A Schur complement for the Bose–Hubbard model on the complete bipartite graph of 3 + 3 sites

The bonds ⟨ij⟩ are 1–4, 1–5, 1–6, 2–4, 2–5, 2–6, 3–4, 3–5, 3–6. N bosons have H = −Σ t(bᵢ†bⱼ + bⱼ†bᵢ) + Σ U nᵢ(nᵢ − 1)/2. Enclose the lowest eigenvalue E₀ for
  (a) N = 3; t = 1; U = 4
  (b) N = 3; t = 1; U = 6

Bounds, including intermediate ones, are rounded outwards (lower ones down, upper ones up). Percentages come from the rounded numbers as printed.

(a) Use the symmetric wavefunction ψ of the N positions, labelled by the sites' occupations. A hop from a site with n bosons then carries a factor n. No off-diagonal element is positive, so by Perron–Frobenius some ground state is nonnegative and has every symmetry. Up to the site permutations (1 4 2 5 3 6) and (1 2), the amplitudes (with their weights) are ψ₁ on 300000 (6), ψ₂ on 210000 (36), ψ₃ on 200100 (54), ψ₄ on 111000 (12), ψ₅ on 110100 (108). The weight w counts the configurations that share an amplitude, times N!/Π nᵢ!. H is symmetric for the squared norm Σ wψ², and ⟨H⟩ = Σ wψ(Hψ)/Σ wψ². On the amplitudes, H acts as
  (Hψ)₁ = 12ψ₁ − 9ψ₃
  (Hψ)₂ = 4ψ₂ − 3ψ₃ − 6ψ₅
  (Hψ)₃ = −ψ₁ − 2ψ₂ + 2ψ₃ − 4ψ₅
  (Hψ)₄ = −9ψ₅
  (Hψ)₅ = −2ψ₂ − 2ψ₃ − ψ₄ − 4ψ₅

Single out ψ₅, which has the lowest diagonal entry. Call its index a, and write Hₐₖ for the coefficient of ψₖ in (Hψ)ₐ. The block Q of the other amplitudes has no positive off-diagonal element. So for any positive vector u, it exceeds the diagonal matrix of the ratios dₖ = (Qu)ₖ/uₖ by a sum of squares. Eliminating those amplitudes then proves H ≥ E, if E is below every dₖ and Σₖ HₐₖHₖₐ/(dₖ − E) ≤ Hₐₐ − E. With u = (1, …, 1) the ratios are 3, 1, −1, 0, and E = −7.73 passes:
  12/(1 + 7.73) + 8/(−1 + 7.73) + 9/(0 + 7.73) ≤ 3.7276 ≤ −4 + 7.73 = 3.73.

With u = (3, 7, 6, 12) the ratios are −6, 10/7, −5/6, 0, and E = −7.67 passes:
  12/(10/7 + 7.67) + 8/(−5/6 + 7.67) + 9/(0 + 7.67) ≤ 3.6625 ≤ −4 + 7.67 = 3.67.

For an upper bound, ψ = (2, 6, 5, 10, 9) has Hψ = (−21, −45, −40, −81, −68) and ⟨H⟩ = (−252 − 9720 − 10800 − 9720 − 66096)/(24 + 1296 + 1350 + 1200 + 8748) = −5366/701 ≤ −7.6547. Second-order perturbation theory, Hₐₐ − Σₖ HₐₖHₖₐ/(Hₖₖ − Hₐₐ), gives −4 − 3/2 − 4/3 − 9/4 ≈ −9.083, provably too low.

Hence −7.67 ≤ E₀ ≤ −7.6547, a gap of 0.20% of the trial energy's depth below the best unsymmetrized configuration (at 0). Numerically (uncertified) E₀ ≈ −7.6598, so the lower bound has 67% of the slack.

(b) Now
  (Hψ)₁ = 18ψ₁ − 9ψ₃
  (Hψ)₂ = 6ψ₂ − 3ψ₃ − 6ψ₅
  (Hψ)₃ = −ψ₁ − 2ψ₂ + 4ψ₃ − 4ψ₅
  (Hψ)₄ = −9ψ₅
  (Hψ)₅ = −2ψ₂ − 2ψ₃ − ψ₄ − 4ψ₅

Single out ψ₅. With u = (1, …, 1) the ratios are 9, 3, 1, 0, and E = −7.35 passes:
  12/(3 + 7.35) + 8/(1 + 7.35) + 9/(0 + 7.35) ≤ 3.3420 ≤ −4 + 7.35 = 3.35.

With u = (2, 5, 4, 10) the ratios are 0, 18/5, 1, 0, and E = −7.3 passes:
  12/(18/5 + 7.3) + 8/(1 + 7.3) + 9/(0 + 7.3) ≤ 3.2977 ≤ −4 + 7.3 = 3.3.

For an upper bound, ψ = (1, 5, 4, 11, 9) has Hψ = (−18, −36, −31, −81, −65) and ⟨H⟩ = (−108 − 6480 − 6696 − 10692 − 63180)/(6 + 900 + 864 + 1452 + 8748) = −4842/665 ≤ −7.2812. Second-order perturbation theory gives −4 − 6/5 − 1 − 9/4 = −8.45, provably too low.

Hence −7.3 ≤ E₀ ≤ −7.2812, a gap of 0.26% of the trial energy's depth below the best unsymmetrized configuration (at 0). Numerically E₀ ≈ −7.2857, so the lower bound has 76% of the slack.